Hydrogen in a lens-shaped cavity and an electric field

Hard paraboloids keep an electron to r + z < 4 and r − z < 4, with H = −½∇² − 1/r + 0.2z, in atomic units. Enclose E, the lowest level with L_z = 2, in the 3D continuum.

Bounds are rounded outwards (lower ones down, upper ones up), as are the least and greatest ratios before they are added. Gaps come from the printed numbers.

The cavity runs from z = −2 to 2, so the free atom gives E ≥ −1/18 − 0.4.

With ξ = r + z, η = r − z and ψ = (x + iy)² f(ξ)g(η), r(H − ε)ψ/ψ = α(ξ) + β(η) − 1, where
  αf = −ξf″ − 3f′ + (0.05ξ² − ½εξ)f,
  βg = −ηg″ − 3g′ + (−0.05η² − ½εη)g.
For positive f and g that vanish at the wall, min α + min β ≥ 1 proves E ≥ ε, and max α + max β ≤ 1 proves E ≤ ε, since (H − ε)ψ/ψ then has one sign (Barta). Put ξ = 4t in f and η = 4t in g, with derivatives in t from now on. When a quotient's numerator and denominator are expanded in t^j(1 − t)^(n − j), it is a weighted mean of the ratios of their coefficients.

At ε = 1.1:
  αf = −0.25t f″ − 0.75f′ − (2.2t − 0.8t²)f, and a finite α needs f″(1) = −3f′(1),
  f = (1 − t)(4 − 3t² + t³) = 4 − 4t − 3t² + 4t³ − t⁴,
  α = (3 + 0.2t − 2.8t² + 6.6t³ − 4.6t⁴ + 0.8t⁵)/(4 − 3t² + t³),
  with ratios 3/4 ≈ 0.750, 15.2/20 ≈ 0.760, 28/37 ≈ 0.757, 29.4/32 ≈ 0.919, 16/13 ≈ 1.231, 3.2/2 ≈ 1.600.
  βg = −0.25t g″ − 0.75g′ − (2.2t + 0.8t²)g, and a finite β needs g″(1) = −3g′(1),
  g = (1 − t)(3 + t − 2t²) = 3 − 2t − 3t² + 2t³,
  β = (1.5 + 0.9t − 4.6t² + 3.6t³ + 1.6t⁴)/(3 + t − 2t²),
  with ratios 1.5/3 ≈ 0.500, 6.9/13 ≈ 0.531, 7.1/19 ≈ 0.374, 3.1/11 ≈ 0.282, 3/2 ≈ 1.500.
Since 0.75 + 0.28 > 1, E ≥ 1.1.

At ε = 1.34:
  αf = −0.25t f″ − 0.75f′ − (2.68t − 0.8t²)f,
  f = (1 − t)(12 + 3t − 16t² + 8t³ − t⁴) = 12 − 9t − 19t² + 24t³ − 9t⁴ + t⁵,
  α = (6.75 + 12.59t − 43.69t² + 54.03t³ − 34.24t⁴ + 9.08t⁵ − 0.8t⁶)/(12 + 3t − 16t² + 8t³ − t⁴),
  with ratios 6.75/12 ≈ 0.5625, 53.09/75 ≈ 0.7079, 120.51/179 ≈ 0.6732, 140.17/214 ≈ 0.6550, 92.86/137 ≈ 0.6778, 31.38/45 ≈ 0.6973, 3.72/6 ≈ 0.6200.
  βg = −0.25t g″ − 0.75g′ − (2.68t + 0.8t²)g,
  g = (1 − t)(11 + 7t − 7t² − 7t³ + 4t⁴) = 11 − 4t − 14t² + 11t⁴ − 4t⁵,
  β = (3 + 1.52t + 3.44t² − 21.84t³ + 24.36t⁴ − 5.12t⁵ − 3.2t⁶)/(11 + 7t − 7t² − 7t³ + 4t⁴),
  with ratios 3/11 ≈ 0.2727, 19.52/73 ≈ 0.2674, 56.04/193 ≈ 0.2904, 67.12/255 ≈ 0.2632, 39.68/176 ≈ 0.2255, 17.44/60 ≈ 0.2907, 2.16/8 ≈ 0.2700.
Since 0.708 + 0.291 < 1, E ≤ 1.34.

Polynomials fitted to flatten α and β do better, and are checked exactly. Numerical solutions guide the fits and each ε. The ranges are taken at ε ≈ E, and gaps are relative to the rise 1.36 above the free level. Degree 2 gave no enclosure.
degree | range of α | range of β | lower | upper | relative gap | seconds
3 | 0.65 | 0.66 | 1.1 | 2.3 | 0.88 | 0.2
4 | 0.062 | 0.18 | 1.23 | 1.37 | 0.10 | 0.1
6 | 0.0027 | 0.0057 | 1.3024 | 1.3071 | 0.0035 | 0.1
8 | 4.8e-5 | 7.7e-5 | 1.304727 | 1.304797 | 5.1e-5 | 0.2
11 | 3.3e-8 | 8.0e-8 | 1.304761828 | 1.304761891 | 4.6e-8 | 0.3
15 | 9.4e-13 | 1.7e-12 | 1.3047618594940 | 1.3047618594976 | 2.6e-12 | 0.3
α and β approach the separation constants 0.6997 and 0.3003 (uncertified).

Varying the coefficient of z:
coefficient of z | lower | upper
−0.2 | 1.304761 | 1.304762
0 | 1.310696 | 1.310697
0.2 | 1.304761 | 1.304762
0.4 | 1.286995 | 1.286996
E is concave in that coefficient, so at 0.2 the chords give −0.089 ≤ ⟨z⟩ ≤ −0.029.